The third ²F° level of Ar¹⁵⁺, by projecting the repulsion

Ar¹⁵⁺ has three electrons around a clamped point nucleus of charge Z = 18. In the continuum, H = Σᵢ(pᵢ²/2 − 18/rᵢ) + Σᵢ<ⱼ 1/rᵢⱼ hartree. The sector ²F° has spin 1/2, L = 3 and odd parity, with multiplets at E₁ ≤ E₂ ≤ …. Enclose E₃.

Bounds and ranges are rounded outwards (lower ends down, upper ends up), with levels without repulsion and the blocks' levels rounded down. The shares kept and each step's gap come from the printed numbers.

Without repulsion the orbitals lie at −162/n², and ²F° begins with 1s²4f at −334.125; 1s²5f at −330.48; 1s²6f at −328.5; 1s²7f at −327.307. So E₃ ≥ −328.5. As Z → ∞ the third level becomes 1s²6f. The hydrogenic Slater integrals of 1s²6f, in units of Z, are F⁰ = 5/8 for 1s²; F⁰ = 0.02778, G³ = 8.140×10⁻⁶ for 1s6f.

For a projector P on pair functions, Cauchy–Schwarz gives 1/r₁₂ ≥ P(P r₁₂ P)⁻¹P (Bazley). With a single function this replaces ⟨1/r₁₂⟩ by 1/⟨r₁₂⟩. At Z = 18 the three pairs of 1s²6f ²F° are:
pair | number | ⟨1/r₁₂⟩ | ⟨r₁₂⟩ | share kept
1s² ¹S | 1 | F⁰ = 11.25 | 0.1215 | 73%
1s6f ³F° | 3/2 | F⁰ − G³/7 = 0.5000 | 2.668 | 75%
1s6f ¹F° | 1/2 | F⁰ + G³/7 = 0.5001 | 2.668 | 75%
Summed over pairs, that keeps 8.98 of a repulsion of 12.3.

Let P cover all pairs from 1s, 4f–6f, so that an electron outside this set feels no repulsion. Lower all omitted orbitals of each l to the first of them, written for instance ≥7f (Fox). This comparison Hamiltonian splits into blocks. The inner block, with all three in the set, has 65 states, starting at −323.829, −320.963 and −319.413. The others have infinitely degenerate levels. Here are the lowest few, one for each symmetry of the core, which is named by its largest component:
1s² ¹S + ≥7f: −315.772 − 162/49 ≥ −319.079
1s + ≥2p, ≥3d: −162.000 − 162/4 − 162/9 ≥ −220.500
No such block undercuts −319.413, so E₃ ≥ −319.413.

Next we add hydrogenic shells or compact orbitals r^(l+j) exp(−36r), j = 0, 1, …, whose one-electron levels are also replaced by lower bounds. Compact (1,1) means one s and one p in all. At each step E₃ lies above the lesser of the two block columns, and below full CI in the same orbitals, all verified in interval arithmetic. Gaps are relative to 12.053, the best CI energy's rise above −328.5, and times leave out the integrals and the other moves.
step | added | states | inner block's third level | lowest other block | CI | gap | seconds | other moves tried, and their gaps
1 | 1s, 4f–6f | 65 | −319.413 | ¹S + ≥7f at −319.079 | −316.096 | 28% | 0.07 | –
2 | compact (1,1) | 110 | −317.365 | ¹S + ≥7f at −317.031 | −316.163 | 10% | 0.05 | 7f: 26%
3 | compact (2,2,1) | 232 | −316.938 | ¹S + ≥7f at −316.604 | −316.229 | 5.9% | 0.1 | 7f: 8.3%
4 | 7f | 392 | −316.911 | ¹S + ≥8f at −315.829 | −316.400 | 4.2% | 0.2 | compact (3,3,2,1): 4.7%
5 | compact (3,3,2,1) | 1002 | −316.790 | ¹S + ≥8f at −315.708 | −316.419 | 3.1% | 0.2 | 8f: 4.0%
6 | compact (5,4,3,2) | 2196 | −316.730 | ¹S + ≥8f at −315.649 | −316.423 | 2.5% | 0.3 | 8f: 2.9%
7 | compact (7,6,5,4,3) | 9438 | −316.663 | ¹S + ≥8f at −315.584 | −316.425 | 2.0% | 1.1 | 8f: 2.3%
8 | 8f | 10888 | −316.652 | ¹S + ≥9f at −315.052 | −316.439 | 1.8% | 1.3 | –
9 | 9f | 12500 | −316.646 | ¹S + ≥10f at −314.672 | −316.444 | 1.7% | 1.5 | –
10 | 10f | 14288 | −316.643 | ¹S + ≥11f at −314.391 | −316.447 | 1.6% | 1.6 | –
Thus −316.643 ≤ E₃ ≤ −316.447, from step 10.

These diagnostics are uncertified, and use unrounded values. The last CI state's repulsion of 11.8 comes mainly from the pair symmetries below. The fourth column is the share that the projection misses in each step's own CI state. The last is how far the third inner level, whichever state that then is, falls if this symmetry's repulsion is dropped.
symmetry | pairs | repulsion | missed at steps 1–10 | fall
¹S | 1.00 | 10.9 | 27%, 6.6%, 3.4%, 3.4%, 2.4%, 1.9%, 1.3%, 1.3%, 1.3%, 1.3% | 10.9
³F° | 1.50 | 0.676 | 23%, 23%, 23%, 8.4%, 8.3%, 8.0%, 6.6%, 4.9%, 4.2%, 3.8% | 0.679
¹F° | 0.50 | 0.225 | 23%, 23%, 23%, 8.4%, 8.3%, 8.0%, 6.6%, 4.9%, 4.2%, 3.8% | 0.224
In all 0.18 is missed, 81% of it in ¹S pairs, against a last gap of 0.196. Traces aside, the CI state (in brackets, the inner block's) has 2.000 (2.000) s and 1.000 (1.000) f electrons, and in unscreened orbitals it includes 82% (88%) 1s²6f, 12% (7.5%) 1s²7f, 4.1% (3.4%) 1s²5f and 0.81% (0.41%) 1s²8f.

The ²F° continuum starts at the lowest ¹S level of Ar¹⁶⁺, which a separate calculation puts in [−312.91, −312.90]. So E₃ is bound by 3.53 to 3.75 hartree (96.0 to 102.1 eV). Step 10's other eigenvalues put E₁ in [−321.086, −320.899] and E₂ in [−318.209, −318.014]. With the inner block's next level in place of its third, the lower bound on E₄ first clears −316.447 at step 4, with −315.970, and reaches −315.697 at step 10, which proves E₄ − E₃ ≥ 0.750.

Beyond first order, Δ = E₃ + (73/72)Z² − 0.68055Z lies in [−0.393, −0.196]. Projection and CI at other charges give:
Si¹¹⁺, Z = 14 (1s, 4f–9f + 25 compact): E₃ in [−189.538, −189.394], Δ in [−0.344, −0.199]
Fe²³⁺, Z = 26 (1s, 4f–10f + 25 compact): E₃ in [−668.191, −667.886], Δ in [−0.497, −0.191]